An exciton moving across a magnetic field

An electron and a hole with mass ratio m_h/m_e = 1.5 have pseudomomentum K = 0.5 across a field B = 1, which puts their guiding centres K/B = 0.5 apart. In units with reduced mass and Coulomb coupling 1, their relative motion has H = ½(p + A)² + 0.12(x − 0.5)² + 0.12y² − 1/r, with A = (−0.1y, 0.1x, 0). Enclose E, the lowest level with even parity under z → −z, in the 3D continuum.

Bounds, including intermediate ones, are rounded outwards (lower ones down, upper ones up), and each ε up to which W ≥ 0 is proved is rounded down. Gaps and percentages come from the printed numbers.

Expanded, H = H₀ − 1/r with H₀ = ½p² + 0.125ρ² − 0.12x + 0.1L_z + 0.03, where ρ² = x² + y². Its normal modes have Ω⁴ − 0.52Ω² + 0.0576 = 0, or Ω = 0.4 and 0.6, and motion along z is free. So its spectrum in the sector starts at E₀ = 0.5.

By the diamagnetic inequality, 0.43(p + A)² − 1/r ≥ −0.5/0.86. The rest of H is at least 0.1838, so E ≥ −0.3976. Giving 0.42p² to the attraction puts its level n = 1 at −0.5/0.84. Then H₀ − 0.42p² has Ω⁴ − 0.1Ω² + 0.0009 = 0, or Ω = 0.1 and 0.3; and a classical minimum of −0.0084, so it's at least 0.1916. Together, E ≥ −0.4037. From above, the trial function e^(−λr) with nℓ, m = 1s, 0 has ⟨H⟩ = 0.5λ² − λ + 0.03 + 0.25/λ², and λ = 1.3 gives E ≤ −0.2770.

To prove E ≥ ε, show that H − ε has no negative eigenvalue. For a share t of the kinetic energy, write H − ε = [t(p² + λ²)/2 − 1/r] + W. The bracket is diagonal in the Sturmians, which are Coulomb functions with the common exponent λ and ⟨1/r⟩ = 1. Its entries are tλn − 1, with n = radial nodes + ℓ + 1, so only the first few are negative. If W ≥ 0, then W ≥ WP(PWP)⁻¹PW for any projector P (Aronszajn), and with P on a few Sturmians that leaves a finite matrix. For one function φ, with w = ⟨s, Wφ⟩ on each Sturmian s, the determinant changes sign, so that one negative eigenvalue is lifted, if ⟨φ, Wφ⟩ + Σw²/(tλn − 1) < 0. Sturmians left out of a table have w = 0.

Take t = 0.574, λ = 1.5 and ε = −0.324. Then H₀ − 0.287p² has Ω⁴ − 0.233Ω² + 0.0093123 = 0, or Ω = 0.22634 and 0.42634; and a classical minimum of −0.0017845, so it's at least 0.32455. That is at least ε + tλ²/2 = 0.32175, so W ≥ 0. For the single Sturmian φ with nℓ, m = 1s, 0, which L_z annihilates,
  Wφ = [0.639/r − 0.771 + 0.125ρ² − 0.12x]φ.
The table has each operator's element between s and φ at λ = 1. By scaling, w is their sum with the weights −0.771/1.5 = −0.514, 0.125/1.5³ ≈ 0.037037 and −0.12/1.5² ≈ −0.053333, plus 0.639 for s = φ.
s (nℓ, m) | overlap | ρ² | x | w | tλn − 1 | w²/(tλn − 1)
1s, 0 | 1 | 2 | 0 | 0.1991 | −0.139 | −0.2852
2s, 0 | −√2/2 | −3√2 | 0 | 0.2063 | 0.722 | 0.05895
2p, 1 | 0 | 0 | −1 | 0.05333 | 0.722 | 0.003939
2p, −1 | 0 | 0 | 1 | −0.05333 | 0.722 | 0.003939
3s, 0 | 0 | 2√3 | 0 | 0.1283 | 1.583 | 0.01040
3p, 1 | 0 | 0 | 1/2 | −0.02667 | 1.583 | 4.5e-4
3p, −1 | 0 | 0 | −1/2 | 0.02667 | 1.583 | 4.5e-4
3d, 0 | 0 | −√6 | 0 | −0.09072 | 1.583 | 0.005199
4s, 0 | 0 | −1 | 0 | −0.03704 | 2.444 | 5.6e-4
4d, 0 | 0 | 1 | 0 | 0.03704 | 2.444 | 5.6e-4
The last column and ⟨φ, Wφ⟩ = 0.1991 add up to −0.0017 < 0. That lifts the bracket's only negative entry, so E ≥ −0.324.

A mixture φ = Σ c·s does better, at t = 0.76, λ = 1.2 and ε = −0.318. Then H₀ − 0.38p² has Ω⁴ − 0.14Ω² + 0.0025 = 0, or Ω = 0.144949 and 0.344949; and a classical minimum of −0.00456, so it's at least 0.24038. That covers ε + tλ²/2 = 0.2292. With ⟨X⟩ for ⟨s, Xφ⟩ at λ = 1.2,
  w = ⟨s, Wφ⟩ = 0.288·n·c − 0.372⟨1⟩ + 0.125⟨ρ²⟩ − 0.12⟨x⟩, as L_z annihilates φ.
s (nℓ, m) | c | ⟨1⟩ | ⟨ρ²⟩ | ⟨x⟩ | w | tλn − 1 | w²/(tλn − 1)
1s, 0 | 10 | 7.744 | 9.119 | 0 | 1.139 | −0.088 | −14.74
2s, 0 | 1 | −4.22589 | −16.4505 | 0 | 0.09172 | 0.824 | 0.010
2p, 1 | 0 | 0 | 0 | −5.471 | 0.6565 | 0.824 | 0.5230
2p, −1 | 0 | 0 | 0 | 5.471 | −0.6565 | 0.824 | 0.5230
3s, 0 | 0 | −1.021 | 8.707 | 0 | 1.468 | 1.736 | 1.241
3p, 1 | 0 | 0 | 0 | 1.508 | −0.1810 | 1.736 | 0.019
3p, −1 | 0 | 0 | 0 | −1.508 | 0.1810 | 1.736 | 0.019
3d, 0 | 0 | 0 | −9.164 | 0 | −1.146 | 1.736 | 0.7565
4s, 0 | 0 | 0 | 1.579 | 0 | 0.1974 | 2.648 | 0.015
4p, 1 | 0 | 0 | 0 | 0.7764 | −0.09317 | 2.648 | 0.0033
4p, −1 | 0 | 0 | 0 | −0.7764 | 0.09317 | 2.648 | 0.0033
4d, 0 | 0 | 0 | 0.8766 | 0 | 0.1096 | 2.648 | 0.0045
5s, 0 | 0 | 0 | −1.830 | 0 | −0.2288 | 3.56 | 0.015
5d, 0 | 0 | 0 | 1.531 | 0 | 0.1914 | 3.56 | 0.010
Here Σ cw = 11.48 and the last column sums to −11.60. Their total is negative, so E ≥ −0.318.

Now P takes all Sturmians with n ≤ N. The upper bound is Rayleigh–Ritz's in the same shells, with its own λ, and both are checked in interval arithmetic.
N | functions | λ | t | lower | upper | gap/binding | seconds, given λ
1 | 1 | 1.4 | 0.63 | −0.321 | −0.277 | 0.054 | 0.01
2 | 4 | 1.8 | 0.427 | −0.3157 | −0.298 | 0.022 | 0.03
3 | 10 | 1.5 | 0.567 | −0.3112 | −0.3074 | 0.0047 | 0.03
5 | 35 | 1.5 | 0.56 | −0.31011 | −0.30982 | 3.6e-4 | 0.03
7 | 84 | 2 | 0.35 | −0.309959 | −0.3099375 | 2.7e-5 | 0.08
10 | 220 | 2 | 0.35 | −0.30994514 | −0.30994480 | 4.2e-7 | 0.3
The binding energy obeys 0.80994480 ≤ E₀ − E ≤ 0.80994514, and relative gaps use its lower end. The earlier lower bounds fall short of the best upper one by 11% (diamagnetic inequality), 12% (shared kinetic energy), 1.7% (one-function projection) and 0.99% (mixture).

Perturbation theory from −1/2 adds 0.28 at first order, and −43/192 (ℓ = 0), −0.0324 (ℓ = 1) and −5/96 (ℓ = 2) at second order. Its total, −0.528, is below the best lower bound by 27% of the binding energy.

Keeping only the lowest angular momenta, at N = 7 and the same λ, with t searched afresh:
max ℓ | its weight in ψ at N = 10 (uncertified) | lower | upper
0 | 0.9832 | −0.3173 | −0.293
1 | 0.0100 | −0.3125 | −0.3029
2 | 0.0064 | −0.31018 | −0.30939
3 | 2.1e-4 | −0.310041 | −0.30971
4 | 1.3e-4 | −0.309970 | −0.309912

At N = 7 and λ = 2, a small t leaves more Sturmians with tλn < 1, and a large t makes W ≥ 0 fail sooner:
t | 1/(tλ) | W ≥ 0 is proved up to ε = | lower
0.03 | 16.7 | 0.4324 | none found
0.09 | 5.56 | 0.2968 | −0.31020
0.2 | 2.50 | 0.0468 | −0.309987
0.35 | 1.43 | −0.2976 | −0.309959
0.65 | 0.769 | −1.0068 | −1.007

The best Ritz function's moments (uncertified), with the first trial's in brackets, are ⟨1/r⟩ ≈ 1.18 (1.30), ⟨x²⟩ ≈ 0.573 (0.592), ⟨y²⟩ ≈ 0.541 (0.592), ⟨z²⟩ ≈ 0.760 (0.592), ⟨x⟩ ≈ 0.148 (0) and ⟨L_z⟩ ≈ −0.00235 (0).

Other levels, bounded the same way:
sector | level | lower | upper | level − E ≥ | ≤
odd in z | 1 | 0.24566 | 0.24611 | 0.55560 | 0.55606

The sector's lowest level of H + gx is concave in g, and its slope is the mean ⟨x⟩. So the chords between lower bounds at ±g and E ≤ −0.30994480 enclose that mean.
g | lower at g | lower at −g | mean ≥ | ≤
0.04 | −0.30504563 | −0.31690817 | 0.122 | 0.175
0.004 | −0.30936384 | −0.31054705 | 0.1452 | 0.1506
0.0004 | −0.30988609 | −0.31000441 | 0.1467 | 0.1491
The exciton's velocity is dE/dK = 0.24·(0.5 − ⟨x⟩), so 0.08421 ≤ dE/dK ≤ 0.08480, against 0.12 without the field.